Casimir inequalities for the spin-5/2 Heisenberg J₁–J₂ chain

Each site n ∈ ℤ has a spin Sₙ of length 5/2 (ħ = 1), and

H = Σₙ [2 Sₙ·Sₙ₊₁ + Sₙ·Sₙ₊₂].

Bound the ground-state energy per site, e, in exact rationals by adding angular momenta.

Bounds and percentage ranges are rounded outwards (lower ends down, upper ends up). The gap and percentages come from the printed bounds.

Averaged over n, let x = ⟨Sₙ·Sₙ₊₁⟩ and y = ⟨Sₙ·Sₙ₊₂⟩, so that e = 2x + y. A block here is two groups of spins, with one coupling inside each and one between them. The pairs in a group of total length A add up to [A(A + 1) − Σs(s + 1)]/2, and groups of lengths A ≥ B have a scalar product in [−B(A + 1), AB]. A block's lowest level is a linear inequality on the means, and a linear program combines these.

Single bonds give x ≥ −35/4 and y ≥ −35/4, so e ≥ −35/2 − 35/4 = −105/4 = −26.25.

Blocks of three spins:
- (S₁ + S₂ + S₃)² ≥ 3/4 (spin ½ or more) puts its three pairs' sum at or above (3/4 − 3×35/4)/2, so 2x + y ≥ −51/4 (the last optimum had −105/4).
Then e = (2x + y) ≥ −51/4 = −12.75. An optimal point is x = −7/2, y = −23/4.

Blocks of four spins:
- With S₂ + S₃ of length 0, 1, 2, 3, 4 or 5, (S₁ + S₄)·(S₂ + S₃) + 2 S₂·S₃ is at least −35/2, −43/2, −47/2, −47/2, −43/2 or −35/2, so 2x + y ≥ −47/4 (was −51/4).
Then e = (2x + y) ≥ −47/4 = −11.75. An optimal point is x = −11/4, y = −25/4. Such blocks of five or six gain nothing in x and y alone.

All two-group blocks of up to six among seven consecutive spins, with 6 unknowns, stay at −47/4.

From above, take products of blocks in which two groups at full length are coupled to their least total spin. The projection theorem gives the moments, and a bond between blocks has their product. Periods of 1, 2, 3, 4 and 6 sites were searched.
- Single spins, repeated every two sites: point S₁ up and S₂ down. Then x = −25/4 and y = 25/4, so e ≤ −25/4 = −6.25.
- Pairs, repeated every two sites: couple S₁ with S₂ to a singlet, so that ⟨S₁·S₂⟩ = −35/4. Then x = (−35/4 + 0)/2 = −35/8 and y = 0, so e ≤ −35/4 = −8.75.
- Up to four spins: nothing lower was found.

Numerically, weighted clusters of 5 spins certify e ≥ −11.404 (0.5 s), and a matrix-product state of bond dimension 32 certifies e ≤ −10.967 (2 s). The gap between the rational bounds −47/4 and −35/4 is 3.00, about 27% of |e| ≈ 10.967. By the numerical bounds, the rational lower bound's own error is 11 to 27% of that gap.

The matrix-product state has x = −4.097 and y = −2.773 (uncertified).

With coupling J on the y bonds, e = 2x + Jy. Other blocks then matter too, and give x ≥ −15/2, 4x + y ≥ −95/4, 16x + 5y ≥ −375/4, 5x + 2y ≥ −117/4, 7x + 4y ≥ −177/4, 8x + 7y ≥ −273/4 and y ≥ −15/2.

J | optimal x, y | e ≥
0 to 1/2 | −15/2, 25/4 | −15 + (25/4)J
1/2 to 5/8 | −25/4, 5/4 | −25/2 + (5/4)J
5/8 to 4/5 | −165/28, 3/28 | −165/14 + (3/28)J
4/5 to 1 | −23/4, −1/4 | −23/2 − (1/4)J
1 to 8/7 | −11/4, −25/4 | −11/2 − (25/4)J
8/7 to 7/4 | −147/68, −495/68 | −147/34 − (495/68)J
7/4 to 8 | −63/32, −15/2 | −63/16 − (15/2)J